Exactly solvable pieces for the spin-1/2 Heisenberg model on a 1/4-depleted triangular lattice, J = (−1/2, 1/2, 1, 2/3)

Spins 1/2 sit on an infinite triangular lattice with 1/4 of its sites removed. Its 2D cell has nine sites (A1 to A6, B1 to B3), and B2(−1,0) is B2 shifted by (−1,0) cells. Each cell's 21 bonds form four symmetry classes:
class 1, J₁ = −1/2: A1–A5, A2–A6, A3–A4 (making dimers)
class 2, J₂ = 1/2: A1–B1, A2–B2, A3–B3, A4–B2(−1,0), A5–B3(1,−1), A6–B1(0,1) (making three-site paths)
class 3, J₃ = 1: A1–B2, A2–B3, A3–B1, A4–B1, A5–B2, A6–B3 (making three-site paths)
class 4, J₄ = 2/3: A1–A2, A1–A3, A2–A3, A4–A5(−1,0), A4–A6(0,−1), A5–A6(1,−1) (making triangles)
H = Σ J Sᵢ·Sⱼ counts each bond once, with ħ = 1. Bound the ground-state energy per site, e.

Decimal bounds are rounded outwards (lower ones down, upper ones up). Gaps and percentages come from the printed numbers.

Let cₖ be the mean of ⟨S·S⟩ over class k. The classes have 1/3, 2/3, 2/3 and 2/3 bonds per site, so e = −(1/6)c₁ + (1/3)c₂ + (2/3)c₃ + (4/9)c₄. An operator inequality on a small piece, averaged over its symmetry copies, constrains c₁, c₂, c₃ and c₄ in any state. Minimizing e under such constraints gives a lower bound. A piece's sites are numbered as listed, and a sum of spins shares its letter with its quantum number.

Single bonds allow −3/4 ≤ c₁, c₂, c₃, c₄ ≤ 1/4, so e ≥ −9/8, with the optimum c = (1/4, −3/4, −3/4, −3/4).

Stars.
(a) On the three-arm star {A1, A2, A3, B2}, K = S₂+S₃+S₄ and T = S₁+K give S₁·K = (1/2)T(T+1) − (1/2)K(K+1) − 3/8, with minimum −5/4 at (K, T) = (3/2, 1) (next −3/4 at (1/2, 0), then 1/4 at (1/2, 1)). Its bonds 1–4 (class 3) and 1–2, 1–3 (class 4) give c₃ + 2c₄ ≥ −5/4, which the last optimum's −9/4 violates.
(b) The three-arm star {B1, A1, A3, A4} has the levels of (a). Its bonds 1–2 (class 2) and 1–3, 1–4 (class 3) give c₂ + 2c₃ ≥ −5/4, which the last optimum's −9/4 violates.
(c) On the four-arm star {B1, A1, A3, A4, A6(0,−1)}, K = S₂+S₃+S₄+S₅ and T = S₁+K give S₁·K = (1/2)T(T+1) − (1/2)K(K+1) − 3/8, with minimum −3/2 at (K, T) = (2, 3/2) (next −1 at (1, 1/2), then 0 at (0, 1/2)). Its bonds 1–2, 1–5 (class 2) and 1–3, 1–4 (class 3) give 2c₂ + 2c₃ ≥ −3/2, which the last optimum's −3 violates.
By c₁ ≤ 1/4, (a), (b) and (c), e = (1/6)(−c₁) + (2/9)(c₃ + 2c₄) + (1/9)(c₂ + 2c₃) + (1/9)(2c₂ + 2c₃) ≥ −1/24 − 5/18 − 5/36 − 1/6 = −5/8, now at c = (1/4, −1/4, −1/2, −3/8).

Simplices.
(d) On the triangle {A1, A2, B2}, T = S₁+S₂+S₃ gives S₁·S₂ + S₁·S₃ + S₂·S₃ = (1/2)T(T+1) − 9/8, with minimum −3/4 at T = 1/2 (next 3/4 at 3/2). Its bonds 2–3 (class 2), 1–3 (class 3) and 1–2 (class 4) give c₂ + c₃ + c₄ ≥ −3/4, which the last optimum's −9/8 violates.
(e) The triangle {A1, A2, A3} has the levels of (d). Its three bonds of class 4 give 3c₄ ≥ −3/4, which the last optimum's −9/8 violates.
The new optimum also rests on a piece of an earlier kind.
(f) On the two-arm star {B1, A3, A4}, K = S₂+S₃ and T = S₁+K give S₁·K = (1/2)T(T+1) − (1/2)K(K+1) − 3/8, with minimum −1 at (K, T) = (1, 1/2) (next 0 at (0, 1/2), then 1/2 at (1, 3/2)). Its two bonds of class 3 give 2c₃ ≥ −1, which the last optimum's −1 just meets.
By c₁ ≤ 1/4, (f), (d) and (e), e = (1/6)(−c₁) + (1/6)(2c₃) + (1/3)(c₂ + c₃ + c₄) + (1/27)(3c₄) ≥ −1/24 − 1/6 − 1/4 − 1/36 = −35/72, now at c = (1/4, 0, −1/2, −1/4).

Complete multipartite pieces gain nothing, as c = (1/4, 0, −1/2, −1/4) still satisfies both inequalities kept for these pieces: c₂ + c₃ + 2c₄ ≥ −2, from equal weights on the square {A1, A2, A3, B2} (opposite corners first); and c₁ + c₂ + c₃ + c₄ ≥ −2, from equal weights on the square {A1, A4, A3, B1} (opposite corners first).

Pieces with weighted inner bonds gain nothing, as c = (1/4, 0, −1/2, −1/4) still satisfies all 86 inequalities kept for these pieces, which aren't listed here.

Trial states give upper bounds.
Point the spins in a plane, with A1 at 0°, A2 at 120°, A3 at 240°, A4 at 240°, A5 at 0°, A6 at 120°, B1 at 90°, B2 at 210°, B3 at 330°, and turn them by 240° and 120° per cell along the two axes. Then c₁ = (1/4)cos 0°, c₂ = (1/4)cos 90°, c₃ = (1/4)cos 150° and c₄ = (1/4)cos 120°, so e ≤ −0.2415.
Put A3, A4, B2 and B3 down and A1, A2, A5, A6 and B1 up in every cell. Then 0 of 3, 2 of 6, 6 of 6 and 4 of 6 bonds are antiparallel, so c = (1/4, 1/12, −1/4, −1/12) and e ≤ −47/216 < −0.2175.
On each antiparallel bond of class 3, with i up and j down, now apply exp(−2iθ SˣᵢSʸⱼ), and write s = sin θ, u = cos θ. These gates commute, and a partner of spin S shortens a site's mean spin by u^(2S). Summing 2S over a site's partners gives m = 1 (A1, A2, A3, A4, A5, A6) and 2 (B1, B2, B3). With g = uᵐ⁻¹, a gated bond's ⟨S·S⟩ is multiplied by gᵢgⱼ + s(gᵢ + gⱼ), and any other's by u^(2S) for each partner that its ends don't share:
  c₁ = 1/4
  c₂ = (1/12)u³
  c₃ = −(1/4)u − (1/4)s − (1/4)su
  c₄ = −(1/12)u²
At s = 0.7, c ≈ (0.25, 0.0304, −0.4785, −0.0425) and e ≤ −0.3694.
Or isolate the triangles {B2, A1, A5}, {B3, A2, A6} and {B1, A3, A4}, repeated in every cell. Rotation-averaged ground states make all other bonds vanish. On {B2, A1, A5}, K = S₂+S₃ and T = S₁+K give S₁·K − (1/2)S₂·S₃ = (1/2)T(T+1) − (3/4)K(K+1), with minimum −9/8 at (K, T) = (1, 1/2). So e ≤ (−3 × 9/8)/9 = −3/8 = −0.375.

Each row keeps the pieces above it, except in the last column. Gaps run from the exact fractions above to the −3/8 of the product of pieces, relative to its magnitude.
pieces added | inequalities kept for these pieces (the strongest for each left side) | e ≥ | gap | e ≥ from these and single bonds
single bonds | 8 | −1.1250 | 200% | −1.1250
stars | 23 | −0.6250 | 67% | −0.6250
simplices | 3 | −0.4862 | 30% | −0.4862
complete multipartite pieces | 2 | −0.4862 | 30% | −0.9028
pieces with weighted inner bonds | 86 | −0.4862 | 30% | −0.4862
The last column also rests on:
  c₁ + 2c₃ ≥ −3/4, from equal weights on the triangle {A1, A5, B2}
  c₂ + c₃ + 4c₄ ≥ −3/2, from weights 2 (3–4) and 1 (1–3, 1–4, 2–3, 2–4) on the braced square {A3, B2, A1, A2}
  c₁ + c₂ + 3c₃ + c₄ ≥ −3/2, from weights 2 (3–4) and 1 (1–3, 1–4, 2–3, 2–4) on the braced square {A1, A4, A3, B1}
  2c₂ + 4c₃ + c₄ ≥ −9/4, from weights 2 (1–2, 1–3, 1–4) and 1 (3–4) on the tailed triangle {B1, A4, A1, A3}
  for simplices, e = (1/3)(−c₁) + (1/6)(c₁ + 2c₃) + (1/3)(c₂ + c₃ + c₄) + (1/27)(3c₄) ≥ −1/12 − 1/8 − 1/4 − 1/36 = −35/72
  for complete multipartite pieces, e = (1/6)(−c₁) + (1/9)c₂ + (4/9)c₃ + (2/9)(c₂ + c₃ + 2c₄) ≥ −1/24 − 1/12 − 1/3 − 4/9 = −65/72
  for pieces with weighted inner bonds, e = (17/72)(−c₁) + (5/72)(c₂ + c₃ + 4c₄) + (5/72)(c₁ + c₂ + 3c₃ + c₄) + (7/72)(2c₂ + 4c₃ + c₄) ≥ −17/288 − 5/48 − 5/48 − 7/32 = −35/72
Of the inequalities kept in all rows together, 102 aren't printed above, as no bound in the table needs them.

So −0.4862 ≤ e ≤ −0.3750. The product of pieces, with c = (1/4, 0, −1/2, 0), leaves slack 0 in c₁ ≤ 1/4, 0 in (f), 1/4 in (d) and 3/4 in (e). Multiplied by 1/6, 1/6, 1/3 and 1/27, that is 0%, 0%, 75% and 25% of the gap of 1/9. With e ≤ −3/8, single bonds and the lettered inequalities force c₁ ≥ −0.417; c₂ ≥ −0.500; −0.500 ≤ c₃ ≤ −0.166; −0.250 ≤ c₄ ≤ 0.188.